8 + 6 unequal charges on the sphere S² with the Coulomb repulsion 1/r

14 classical particles lie on the unit sphere in ℝ³: 8 of kind A with charge q = 1 and 6 of kind B with charge q = 2. A pair at chord distance r has the energy qq′ times 1/r. Enclose the lowest total energy E₀.

Bounds are rounded outwards (lower ones down, upper ones up). Unless stated otherwise, gaps come from the printed bounds.

With t = x·y = 1 − r²/2, two unit charges have f(t) = 1/(2 − 2t)^(1/2). The zonal polynomials of S² are P₁ = t, P₂ = (3t² − 1)/2, P₃ = (5t³ − 3t)/2, P₄ = (35t⁴ − 30t² + 3)/8, … By the addition theorem, Σ_ij z_i z_j P_k(t_ij) ≥ 0 for any weights z.

First take z = q. Then any h = Σ c_k P_k ≤ f with c₁, c₂, … ≥ 0 gives E₀ ≥ [400c₀ − 32h(1)]/2, as Σq = 20 and Σq² = 32. That is the Delsarte–Yudin problem for M = 25/2 ≈ 12.5 equal particles. If their low multipoles vanished, a particle's partners would have Σ t^j = M⟨t^j⟩ − 1, with the uniform average ⟨t^j⟩, that is −1, 3.1667, −1, 1.5, −1, 0.7857, … The best h of degree m touches f at the nodes t of their Gauss or Radau rule, with weights w, and proves 16 Σ w f. The table uses the unrounded t and w.
m | t (w) | f(t) | lower bound
1 | −2/23 (11.5) | 0.6782 | 124.7
2 | −1 (2.8), 0.206 (8.7) | 0.5000, 0.7937 | 132.90
3 | −0.636 (5.41), 0.401 (6.09) | 0.5528, 0.9134 | 136.86
4 | −1 (1.08), −0.432 (5.3), 0.463 (5.12) | 0.5000, 0.5909, 0.9648 | 137.786
5 | −0.936 (1.49), −0.390 (5.01), 0.469 (5) | 0.5082, 0.5997, 0.9706 | 137.851

A single h touches f at the same t for all pairs, whatever their charges. Instead give pairs of the kinds a and b their own h_ab = c_ab + Σ G_k[a, b] P_k ≤ f. If the matrices G_k are positive semidefinite, each multipole term T_k = ½ Σ_ij q_i q_j G_k[a_i, a_j] P_k(t_ij) is nonnegative, and E is a constant plus Σ_pairs qq′(f − h_ab) + Σ T_k. A certificate of degree 4, checked in interval arithmetic, is
h_AA = 0.84926 + 0.589 P₁ + 0.3631 P₂ + 0.195 P₃ + 0.0715 P₄
h_AB = 0.83753 + 0.5425 P₁ + 0.3027 P₂ + 0.1367 P₃ + 0.0389 P₄
h_BB = 0.82259 + 0.4997 P₁ + 0.2524 P₂ + 0.0965 P₃ + 0.0212 P₄
The G_k pass an exact positivity test, with determinants 1.7×10⁻⁵, 1.9×10⁻⁵, 0.00013, 2.6×10⁻⁶. The constant is qq′c_ab for each pair, less ½q² Σ_k G_k[a, a] for each particle:
E₀ ≥ 28 × 0.84926 + 96 × 0.83753 + 60 × 0.82259 − 4 × 1.2186 − 12 × 0.8698 = 138.22556.

Semidefinite programs give the best certificates. The middle columns are the dual optimum's nearest shell with at least 0.05 partners, as t (partners), and are uncertified.
degree | A around A | A around B | B around B | lower bound | seconds
1 | −0.022 (7) | −0.076 (8) | −0.134 (5) | 124.8 | 0.08
2 | 0.3 (5.86) | 0.221 (5.61) | 0.134 (4.07) | 133.04 | 0.1
4 | 0.615 (2.95) | 0.483 (3.42) | 0.33 (2.62) | 138.232 | 0.2
5 | 0.661 (2.04) | 0.499 (3.71) | 0.317 (2.36) | 138.473 | 0.2
6 | 0.646 (1.85) | 0.508 (3.88) | 0.33 (2.02) | 138.499 | 0.3
10 | 0.644 (1.57) | 0.511 (4.14) | 0.35 (1.62) | 138.5282 | 0.5
18 | 0.642 (1.58) | 0.511 (4.11) | 0.35 (1.63) | 138.5287 | 0.95

The best of 800 numerical descents (point group C2) has its nearest pairs in these ranges (up to four in a row).
pairs | t (partners) | energy of all such pairs
A around A | 0.69 to 0.55 (3.25), 0.11 (0.5), −0.02 to −0.05 (1.75), −0.59 to −0.62 (0.75) | 25.0594
A around B | 0.58 to 0.42 (2.33), −0.05 (0.33), −0.12 (0.33), −0.19 to −0.21 (0.67) | 68.2733
B around B | 0.39 to 0.32 (3), −0.51 to −0.55 (1), −0.64 (0.67), −0.94 (0.33) | 45.2915
So 138.5287 ≤ E₀ ≤ 138.6242. Relative to the correlation energy (the 45.38 saved over random positions), the gap is 1.7% with a single h of degree 5, and with matrices 30% at degree 1, 12% at 2, 0.86% at 4, 0.33% at 5, 0.28% at 6, 0.21% at 10 and 0.21% at 18.

From unrounded values, the last gap comes from f − h on AA pairs (22%), f − h on AB pairs (20%), T₆ (11%), f − h on BB pairs (10%) and other terms, each no larger (37% in all). In the degree-18 certificate, the top eigenvectors of G₁, G₂, …, times the charges, weight a B 1.8, 1.6, 1.31, 0.95, 0.43, −0.51 times as much as an A, against the charge ratio 2.